A gap by homotopy, when a simple bound is too crude: 4 electrons in 5 orbitals of [H···H···SiH₃]⁺ with H1 0.89 Å from H2 and 1.86 Å from Si

The reacting complex [H···H···SiH₃]⁺, with H1 0.89 Å from H2 and 1.86 Å from Si, in a straight line. Bond lengths in Å: Si–H4 1.46. We keep 4 electrons in 5 localized RHF/6-31G orbitals, and freeze the other 14. Filled in the mean field: 1 = σ(H1–H2), 2 = σ(Si–H4). Empty: 3 = σ*(H1–H2), 4 = p(Si), 5 = σ*(Si–H4).
H = Σ h_pq E_pq + ½ Σ (pq|rs) (E_pq E_rs − δ_qr E_ps), where E_pq = a†_p↑ a_q↑ + a†_p↓ a_q↓. It is defined by these rounded integrals, in millihartree, with h_pq = h_qp and (pq|rs) = (qp|rs) = (rs|pq). Any others are small, and are set to zero.
h11 = −1887, h22 = −1796, h33 = −1208, h44 = −1323, h55 = −1164, h12 = −34, h13 = −107, h14 = −29, h15 = −13, h23 = 3, h24 = 47, h25 = 19, h34 = 132, h35 = −21, h45 = 101
(11|11) = 591, (11|22) = 210, (11|33) = 587, (11|44) = 309, (11|55) = 219, (22|22) = 563, (22|33) = 187, (22|44) = 331, (22|55) = 506, (33|33) = 659, (33|44) = 276, (33|55) = 194, (44|44) = 383, (44|55) = 324, (55|55) = 495
(12|12) = 3, (13|13) = 159, (14|14) = 47, (15|15) = 5, (23|23) = 2, (24|24) = 27, (25|25) = 130, (34|34) = 17, (35|35) = 1, (45|45) = 23
(11|12) = 2, (11|13) = 46, (11|14) = 91, (11|15) = −17, (11|23) = 11, (11|24) = −28, (11|25) = 31, (11|34) = 19, (11|35) = −12, (11|45) = −26, (22|12) = −1, (22|13) = 31, (22|14) = −34, (22|15) = 20, (22|23) = −17, (22|24) = 4, (22|25) = −79, (22|34) = 8, (22|35) = 4, (22|45) = −6, (33|12) = −2, (33|13) = −26, (33|14) = 101, (33|15) = −18, (33|23) = 14, (33|24) = −24, (33|25) = 25, (33|34) = 3, (33|35) = −11, (33|45) = −22, (44|12) = 7, (44|13) = 56, (44|14) = −24, (44|15) = 3, (44|23) = −2, (44|24) = −2, (44|25) = 46, (44|34) = 14, (44|35) = −4, (44|45) = −3, (55|12) = −1, (55|13) = 33, (55|14) = −32, (55|15) = 17, (55|23) = −14, (55|24) = −1, (55|25) = −89, (55|34) = 8, (55|35) = 5, (55|45) = −4
(12|13) = 8, (12|14) = −4, (12|15) = 2, (12|24) = −6, (12|25) = 9, (12|34) = 1, (12|45) = −6, (13|14) = −2, (13|15) = −2, (13|23) = −4, (13|24) = −7, (13|25) = 9, (13|34) = 44, (13|35) = −7, (13|45) = −8, (14|15) = −9, (14|23) = 3, (14|25) = −8, (14|34) = 8, (14|35) = −3, (14|45) = −2, (15|23) = −1, (15|24) = −5, (15|25) = −4, (15|34) = −2, (15|35) = 1, (15|45) = −6, (23|25) = 5, (23|34) = −1, (24|25) = −8, (24|35) = 1, (24|45) = 21, (25|34) = 1, (25|35) = −6, (25|45) = −7, (34|35) = −3, (34|45) = −1, (35|45) = 1

The aim is a proved window on the lowest singlet level, starting from an operator below H whose levels can be written down. The exact low levels and their states were computed first, by diagonalization. No proof relies on them, but they were used to pose the problem, and help to choose where to start, which bounds to try or keep and when to stop. A ket such as |2u0d0⟩ is the normalized, spin-adapted configuration with those occupations n1, n2, …, where u and d are single electrons that raise and lower the running spin by ½ (Condon–Shortley phases, creators in orbital order). Numbers are shown rounded, so 0.00 need not be exactly zero, and bounds are rounded outwards. Any number whose inputs aren't all shown comes from unrounded values, and a list of the lowest or largest may stop within a tie.

Setting up
E₁ ≤ E₂ ≤ … are the levels of H on the 50 singlet configurations of 4 electrons.
Measure energies from ⟨22000|H|22000⟩ = 2h11 + 2h22 + (11|11) + (22|22) + 4(11|22) − 2(12|12) = −2·1887 − 2·1796 + 591 + 563 + 4·210 − 2·3 = −5378. The mean field of |22000⟩, F_pq = h_pq + Σ_r n_r [(pq|rr) − ½(pr|rq)], has F11 = −879, F22 = −816, F33 = 179, F44 = −117, F55 = 151, F12 = −33, F34 = 188, F35 = −40 and F45 = 54, with the rest at most 1 in size.
The lowest diagonal energies:
  |22000⟩ at 0
  ⟨2u0d0|H|2u0d0⟩ = F44 − F22 − (22|44) + 2(24|24) = −117 + 816 − 331 + 2·27 = 422 (σ(Si–H4) → p(Si))
  ⟨u20d0|H|u20d0⟩ = F44 − F11 − (11|44) + 2(14|14) = −117 + 879 − 309 + 2·47 = 547 (σ(H1–H2) → p(Si))
  ⟨2u00d|H|2u00d⟩ = F55 − F22 − (22|55) + 2(25|25) = 151 + 816 − 506 + 2·130 = 721 (σ(Si–H4) → σ*(Si–H4))
  |u2d00⟩ at 789, |2ud00⟩ at 812

A trial state for E₁
Let ψ be the normalized lowest state in a trial space of selected configurations, with the mean μ (an upper bound), the residual r = (H − μ)ψ and the variance σ² = |r|². Select |22000⟩. Then μ = 0.0 and σ² = 46450. Adding a configuration f, with residual r and Δ = H_ff − μ, should lower μ by the second-order gain √(Δ²/4 + r²) − Δ/2 ≈ r²/Δ. Each addition cancels its share of σ², but brings new residuals.
Candidates to add:
  |20002⟩ (σ(Si–H4)² → σ*(Si–H4)²): r = 130, Δ = 1228, gain 14, share 36%
  |02200⟩ (σ(H1–H2)² → σ*(H1–H2)²): r = 159, Δ = 1336, gain 19, share 54%
  |02020⟩: r = 47, Δ = 1356, gain 1.6, share 5%
Add |20002⟩ and |02200⟩, the best two of these for μ. Then μ = −31.895 and σ² = 6160. If the first level is E and the second is at least β > μ, then ⟨(H − E)(H − β)⟩ ≥ 0 gives Temple's bound E ≥ μ − σ²/(β − μ), whose last term is the loss.

Dropping every square
For any occupations ν, put ρ_pp = n_p − ν_p and, for p < q, ρ_pq = E_pq + E_qp. With a and b running over these pairs, H = c + Σ u_a ρ_a + W, where W = ½ Σ (a|b) ρ_a ρ_b and u_pq = h_pq + Σ_r [ν_r (pq|rr) − ½(pr|rq)]. Any part of W with a positive definite matrix is a sum of squares and can be dropped, as in Onsager's argument.
Take ν from |22000⟩, so that u_pq = F_pq + ½ Σ_r (ν_r − 1)(pr|rq):
  u11 = −879 + ½(591 + 3 − 159 − 47 − 5) = −687.5
  u22 = −816 + ½(3 + 563 − 2 − 27 − 130) = −612.5
  u33 = 179 + ½(159 + 2 − 659 − 17 − 1) = −79
  u44 = −117 + ½(47 + 27 − 17 − 383 − 23) = −291.5
  u55 = 151 + ½(5 + 130 − 1 − 23 − 495) = −41
  u13 = 1 + ½(46 + 26 − 8 − 1) = 32.5
  u14 = 0 + ½(91 − 6 − 44 + 24 + 6) = 35.5
  u12 = −28.5, u15 = −7, u23 = −8.5, u24 = 4, u25 = −4.5, u34 = 178, u35 = −35, u45 = 50.5
There W has the mean ½ Σ (pq|pq)⟨ρ_pq²⟩ = 159 + 47 + 5 + 2 + 27 + 130 = 370, so c = −370. The rounded matrix (a|b) is positive definite, by an exact check, once 1 is added to each (pq|pq) with p < q. As ρ_pq² ≤ 4, this shows that W ≥ −½·1·4·10 = −20. That leaves the one-electron operator 2210 + Σ u_pq E_pq. Rotating the orbitals to diagonalize u turns its diagonal into −700.6, −603.6, −31.2, −401.8 and 25.7. The lowest fillings in this sector:
  22000, one singlet: 2210 − 2·700.6 − 2·603.56 = −398.3
  21010, one singlet: −398.3 + 603.56 − 401.83 = −196.6
  12010, one singlet: −398.3 + 700.6 − 401.8 = −99.5
  20020, one singlet: −398.3 + 2·603.56 − 2·401.8 = 5.2
  11020, one singlet: −398.3 + 700.6 + 603.6 − 2·401.83 = 102.2
  21100, one singlet: −398.3 + 603.6 − 31.2 = 174.1
  02020, one singlet: −398.3 + 2·700.6 − 2·401.83 = 199.2
So E₁ ≥ −399, E₂ ≥ −197, E₅ ≥ 102 and E₆ ≥ 174. With β = −197, which isn't above μ, there's no bound yet.

Putting the squares back gradually
Call that one-electron operator B. As V = H − B ≥ 0, every level of H(s) = B + sV rises with s. So start from a level of B that is high enough, and raise s, so that the level below rises towards it. A lower bound on that level there holds for all larger s, which leaves one level fewer to follow (Goerisch's and Plum's homotopy).
The eigenvalues θ₁ ≤ θ₂ ≤ … of H in a trial space of selected configurations (Ritz values) bound the levels from above. Their unit vectors φ_k, with the largest coefficient positive, have residuals r_k = (H − θ_k)φ_k outside that space. Lehmann's bound is Temple's for m states at once. If level m + 1 is at least β > θ_m, then levels 1 to m are at least the eigenvalues, in order, of the matrix L_kl = θ_k δ_kl − r_k·r_l/√((β − θ_k)(β − θ_l)). For every s, select the 44 configurations with at most three electrons moved from |22000⟩. Each bound is L's top eigenvalue. At each stage, scan all the remaining s up to 1, in steps of 0.02, and take the one with the highest bound plus 15s, which favours long steps. The rows show that s, up to two others near it and the one nearest the estimate. The homotopy was run from each of B's levels 3 to 8, in each of two trial spaces. The run below was picked, among those of at most four stages that raise s at least twice, for a wide gap at a low cost. A run with more stages reached β = 95 (computed).
At s = 0, θ₅ = 102 belongs to 0.59|ud020⟩ − 0.48|udud0⟩ + …, in which ⟨V⟩ = 635. So it should reach β = 174 near s = 72/635 = 0.11. From the scan:
  s = 0: θ₅ = 102.2, L55 = 102.2 − 11.4/71.8 = 102.0, level 5 ≥ 102
  s = 0.08: θ₅ = 153.6, L55 = 153.58 − 13.2/20.4 = 152.9, level 5 ≥ 152
  s = 0.1: θ₅ = 166.7, L55 = 166.75 − 28.9/7.25 = 162.8, level 5 ≥ 162
  s = 0.12: θ₅ = 180.1, too far
Take s = 0.1, so E₅ ≥ 162.
At s = 0.1, θ₄ = 89 belongs to 0.60|20020⟩ − 0.46|20ud0⟩ + …, in which ⟨V⟩ = 796. So it should reach β = 162 near s = 0.1 + 73/796 = 0.19. From the scan:
  s = 0.12: θ₄ = 104.8, L44 = 104.8 − 78.4/57.2 = 103.4, level 4 ≥ 103
  s = 0.18: θ₄ = 149.2, L44 = 149.2 − 181/12.8 = 135.1, level 4 ≥ 135
  s = 0.2: θ₄ = 163.0, too far
  s = 0.22: θ₄ = 176.3, too far
Take s = 0.18, so E₄ ≥ 135.
At s = 0.18, θ₃ = 2 belongs to 0.82|u20d0⟩ − 0.46|u2d00⟩ + …, in which ⟨V⟩ = 545. So it should reach β = 135 near s = 0.18 + 133/545 = 0.42. From the scan:
  s = 0.36: θ₃ = 97.4, L33 = 97.36 − 16.2/37.6 = 96.9, level 3 ≥ 96
  s = 0.42: θ₃ = 127.7, L33 = 127.7 − 36.5/7.30 = 122.7, level 3 ≥ 122
  s = 0.46: θ₃ = 147.6, too far
Take s = 0.42, so E₃ ≥ 122.
At s = 0.42, θ₂ = 18 belongs to 0.84|2u0d0⟩ − 0.42|2ud00⟩ + …, in which ⟨V⟩ = 475. So it should reach β = 122 near s = 0.42 + 104/475 = 0.64. From the scan:
  s = 0.48: θ₂ = 45.8, L22 = 45.8 − 141/76.2 = 43.9, level 2 ≥ 43
  s = 0.58: θ₂ = 91.8, L22 = 91.81 − 297.3/30.19 = 81.96, level 2 ≥ 81
  s = 0.6: θ₂ = 100.9, L22 = 100.9 − 339/21.1 = 84.8, level 2 ≥ 84
  s = 0.64: θ₂ = 118.8, L22 = 118.848 − 434.7/3.152 = −19.1, level 2 ≥ −20
Take s = 0.6, so E₂ ≥ 84.

Closing the window on E₁
With β = 84, E₁ ≥ −31.895 − 6160/115.9 = −86. From here, aim for a window of at most 2 on E₁.

Improving the trial state for E₁
The largest |r| are 44 on |02020⟩, 31 on |00202⟩ and 27 on |02ud0⟩. Totals above each cut:
  above 20: four configurations, gain 3.0, share 70%
  above 10: 12 configurations, gain 4.3, share 95%
  above 3: 20 configurations, gain 4.5, share 99.3%
  above 1: 30 configurations, gain 4.6, share 99.95%
This step's goal is to bring the window on E₁ below 1.8. Of the cuts on |r| that were tried (30, 20, 10, 5 and 3), take the highest that meets the goal. Add all above 5, and then any whose new residuals are above it, which takes the trial space from three to 26 configurations. Then μ = −37.18 and σ² = 140. So E₁ ≥ −37.18 − 140/121 = −38.34.

Result
So E₁ lies in [−38.34, −37.18], a window of 1.16. Diagonalization gives E₁ = −37.304 and E₂ = 272 (computed).

A second case: 4 electrons in 5 orbitals of [H···H···SiH₃]⁺ with H1 0.82 Å from H2 and 2.16 Å from Si

The reacting complex [H···H···SiH₃]⁺, with H1 0.82 Å from H2 and 2.16 Å from Si, in a straight line. Bond lengths in Å: Si–H4 1.46. We keep 4 electrons in 5 localized RHF/6-31G orbitals, and freeze the other 14. Filled in the mean field: 1 = σ(H1–H2), 2 = σ(Si–H4). Empty: 3 = σ*(H1–H2), 4 = p(Si), 5 = σ*(Si–H4).
Now H has these integrals:
h11 = −1827, h22 = −1762, h33 = −1129, h44 = −1316, h55 = −1128, h12 = −18, h13 = −84, h14 = −30, h15 = −8, h23 = 3, h24 = 38, h25 = 30, h34 = 103, h35 = −11, h45 = 103
(11|11) = 609, (11|22) = 188, (11|33) = 606, (11|44) = 268, (11|55) = 194, (22|22) = 563, (22|33) = 175, (22|44) = 332, (22|55) = 506, (33|33) = 660, (33|44) = 249, (33|55) = 180, (44|44) = 384, (44|55) = 324, (55|55) = 496
(12|12) = 1, (13|13) = 163, (14|14) = 33, (15|15) = 3, (23|23) = 1, (24|24) = 28, (25|25) = 130, (34|34) = 11, (35|35) = 1, (45|45) = 22
(11|12) = 1, (11|13) = 31, (11|14) = 84, (11|15) = −14, (11|23) = 7, (11|24) = −24, (11|25) = 25, (11|34) = 8, (11|35) = −8, (11|45) = −19, (22|12) = −3, (22|13) = 26, (22|14) = −29, (22|15) = 15, (22|23) = −12, (22|24) = 8, (22|25) = −78, (22|34) = 10, (22|35) = 2, (22|45) = −7, (33|12) = −1, (33|13) = −19, (33|14) = 87, (33|15) = −14, (33|23) = 9, (33|24) = −22, (33|25) = 22, (33|34) = −1, (33|35) = −7, (33|45) = −17, (44|12) = 5, (44|13) = 47, (44|14) = −28, (44|15) = 3, (44|23) = −2, (44|24) = −4, (44|25) = 47, (44|34) = 11, (44|35) = −2, (44|45) = −2, (55|12) = −2, (55|13) = 28, (55|14) = −28, (55|15) = 13, (55|23) = −10, (55|24) = 2, (55|25) = −90, (55|34) = 9, (55|35) = 2, (55|45) = −5
(12|13) = 5, (12|14) = −3, (12|15) = 1, (12|24) = −5, (12|25) = 7, (12|45) = −4, (13|14) = −4, (13|15) = −1, (13|23) = −2, (13|24) = −6, (13|25) = 7, (13|34) = 35, (13|35) = −5, (13|45) = −6, (14|15) = −5, (14|23) = 2, (14|24) = 1, (14|25) = −7, (14|34) = 3, (14|35) = −2, (15|23) = −1, (15|24) = −3, (15|25) = −3, (15|34) = −1, (15|35) = 1, (15|45) = −4, (23|24) = 1, (23|25) = 2, (23|34) = −1, (23|45) = 1, (24|25) = −10, (24|34) = 1, (24|35) = 1, (24|45) = 21, (25|34) = 1, (25|35) = −4, (25|45) = −6, (34|35) = −1, (35|45) = 1

The aim is a proved window on the lowest singlet level, starting from an operator below H whose levels can be written down. Again the exact levels and states were used to pose the problem, and help to choose where to start, which bounds to try or keep and when to stop.

Setting up
E₁ ≤ E₂ ≤ … are the levels of H on the 50 singlet configurations of 4 electrons.
Measure energies from ⟨22000|H|22000⟩ = 2h11 + 2h22 + (11|11) + (22|22) + 4(11|22) − 2(12|12) = −2·1827 − 2·1762 + 609 + 563 + 4·188 − 2 = −5256. The mean field of |22000⟩ has F11 = −843, F22 = −824, F33 = 269, F44 = −177, F55 = 139, F12 = −20, F34 = 142, F35 = −24 and F45 = 66, with the rest at most 1 in size.
The lowest diagonal energies:
  |22000⟩ at 0
  ⟨2u0d0|H|2u0d0⟩ = F44 − F22 − (22|44) + 2(24|24) = −177 + 824 − 332 + 2·28 = 371 (σ(Si–H4) → p(Si))
  ⟨u20d0|H|u20d0⟩ = F44 − F11 − (11|44) + 2(14|14) = −177 + 843 − 268 + 2·33 = 464 (σ(H1–H2) → p(Si))
  |2u00d⟩ at 717, |ud020⟩ at 747, |u200d⟩ at 794

A trial state for E₁
Select |22000⟩. Then μ = 0.0 and σ² = 46300.
Candidates to add:
  |20002⟩ (σ(Si–H4)² → σ*(Si–H4)²): r = 130, Δ = 1221, gain 14, share 37%
  |02200⟩ (σ(H1–H2)² → σ*(H1–H2)²): r = 163, Δ = 1395, gain 19, share 57%
  |02020⟩: r = 33, Δ = 1319, gain 0.83, share 2%
Add |20002⟩ and |02200⟩, the best two of these for μ. Then μ = −32.1 and σ² = 4530.

Dropping every square
Take ν from |22000⟩, so that u_pq = F_pq + ½ Σ_r (ν_r − 1)(pr|rq):
  u11 = −843 + ½(609 + 1 − 163 − 33 − 3) = −637.5
  u22 = −824 + ½(1 + 563 − 1 − 28 − 130) = −621.5
  u33 = 269 + ½(163 + 1 − 660 − 11 − 1) = 15
  u44 = −177 + ½(33 + 28 − 11 − 384 − 22) = −355
  u55 = 139 + ½(3 + 130 − 1 − 22 − 496) = −54
  u13 = −1 + ½(31 + 19 − 3 − 1) = 22
  u14 = 1 + ½(84 − 5 − 35 + 28 + 4) = 39
  u12 = −19, u15 = −6.5, u23 = −6.5, u24 = 9, u25 = −3, u34 = 135, u35 = −21, u45 = 62.5
There W has the mean ½ Σ (pq|pq)⟨ρ_pq²⟩ = 163 + 33 + 3 + 1 + 28 + 130 = 358, so c = −358. The rounded matrix (a|b) is positive definite, by an exact check, once 1 is added to each (pq|pq) with p < q. As ρ_pq² ≤ 4, this shows that W ≥ −½·1·4·10 = −20. That leaves the one-electron operator 2140 + Σ u_pq E_pq. Rotating the orbitals to diagonalize u turns its diagonal into −655.3, −609.8, 60.6, −406.8 and −41.8. The lowest fillings in this sector:
  22000, one singlet: 2140 − 2·655.26 − 2·609.8 = −390.1
  21010, one singlet: −390.07 + 609.78 − 406.75 = −187.04
  12010, one singlet: −390.1 + 655.3 − 406.8 = −141.6
  20020, one singlet: −390.1 + 2·609.8 − 2·406.75 = 16.0
  11020, one singlet: −390.1 + 655.3 + 609.8 − 2·406.75 = 61.5
  02020, one singlet: −390.1 + 2·655.3 − 2·406.8 = 106.9
  21001, one singlet: −390.1 + 609.8 − 41.8 = 177.9
So E₁ ≥ −391, E₂ ≥ −188, E₅ ≥ 61 and E₆ ≥ 106. With β = −188, which isn't above μ, there's no bound yet.

Putting the squares back gradually
For every s, select the 44 configurations with at most three electrons moved from |22000⟩. The homotopy was run from each of B's levels 3 to 8, in each of two trial spaces. The run below was picked, among those of at most four stages that raise s at least twice, for a wide gap at a low cost. A run with more stages reached β = 72 (computed).
At s = 0, θ₅ = 61 belongs to 0.54|20020⟩ − 0.54|02020⟩ + …, in which ⟨V⟩ = 803. So it should reach β = 106 near s = 45/803 = 0.06. From the scan:
  s = 0: θ₅ = 61.5, L55 = 61.5 − 4.67/44.5 = 61.4, level 5 ≥ 61
  s = 0.04: θ₅ = 93.1, L55 = 93.1 − 8.89/12.9 = 92.4, level 5 ≥ 92
  s = 0.06: θ₅ = 108.6, too far
Take s = 0.04, so E₅ ≥ 92.
At s = 0.04, θ₄ = 46 belongs to 0.60|ud020⟩ + 0.59|20020⟩ + …, in which ⟨V⟩ = 727. So it should reach β = 92 near s = 0.04 + 46/727 = 0.10. From the scan:
  s = 0.04: θ₄ = 45.6, L44 = 45.6 − 6.78/46.4 = 45.5, level 4 ≥ 45
  s = 0.1: θ₄ = 87.8, L44 = 87.82 − 59.1/4.18 = 73.7, level 4 ≥ 73
Take s = 0.1, so E₄ ≥ 73.
At s = 0.1, θ₃ = −84 belongs to 0.82|u20d0⟩ + 0.40|2u0d0⟩ + …, in which ⟨V⟩ = 562. So it should reach β = 73 near s = 0.1 + 157/562 = 0.38. From the scan:
  s = 0.3: θ₃ = 24.0, L33 = 24.0 − 5.48/49.0 = 23.9, level 3 ≥ 23
  s = 0.38: θ₃ = 65.1, L33 = 65.07 − 21.3/7.93 = 62.4, level 3 ≥ 62
  s = 0.4: θ₃ = 75.2, too far
Take s = 0.38, so E₃ ≥ 62.
At s = 0.38, θ₂ = 4 belongs to 0.88|2u0d0⟩ − 0.31|u20d0⟩ + …, in which ⟨V⟩ = 466. So it should reach β = 62 near s = 0.38 + 58/466 = 0.50. From the scan:
  s = 0.38: θ₂ = 3.8, L22 = 3.8 − 61.4/58.2 = 2.7, level 2 ≥ 2
  s = 0.44: θ₂ = 31.5, L22 = 31.5 − 113/30.5 = 27.8, level 2 ≥ 27
  s = 0.48: θ₂ = 49.7, L22 = 49.7 − 162/12.3 = 36.5, level 2 ≥ 36
  s = 0.5: θ₂ = 58.7, L22 = 58.67 − 191.4/3.33 = 1.2, level 2 ≥ 1
Take s = 0.48, so E₂ ≥ 36.

Closing the window on E₁
With β = 36, E₁ ≥ −32.1 − 4530/68.1 = −99. From here, aim for a window of at most 1 on E₁.

Improving the trial state for E₁
The largest |r| are 31 on |00202⟩, 31 on |02020⟩ and 25 on |20020⟩. Totals above each cut:
  above 20: five configurations, gain 2.8, share 84%
  above 10: seven configurations, gain 3.0, share 90%
  above 5: 14 configurations, gain 3.3, share 97%
  above 3: 20 configurations, gain 3.4, share 99.1%
This step's goal is to bring the window on E₁ below 0.92. Of the cuts on |r| that were tried (30, 20, 10, 5 and 3), take the highest that meets the goal. Add all above 3, and then any whose new residuals are above it, which takes the trial space from three to 33 configurations. Then μ = −36.16 and σ² = 47.1. So E₁ ≥ −36.156 − 47.1/72.2 = −36.81.

Result
So E₁ lies in [−36.81, −36.15], a window of 0.66. Diagonalization gives E₁ = −36.181 and E₂ = 268 (computed).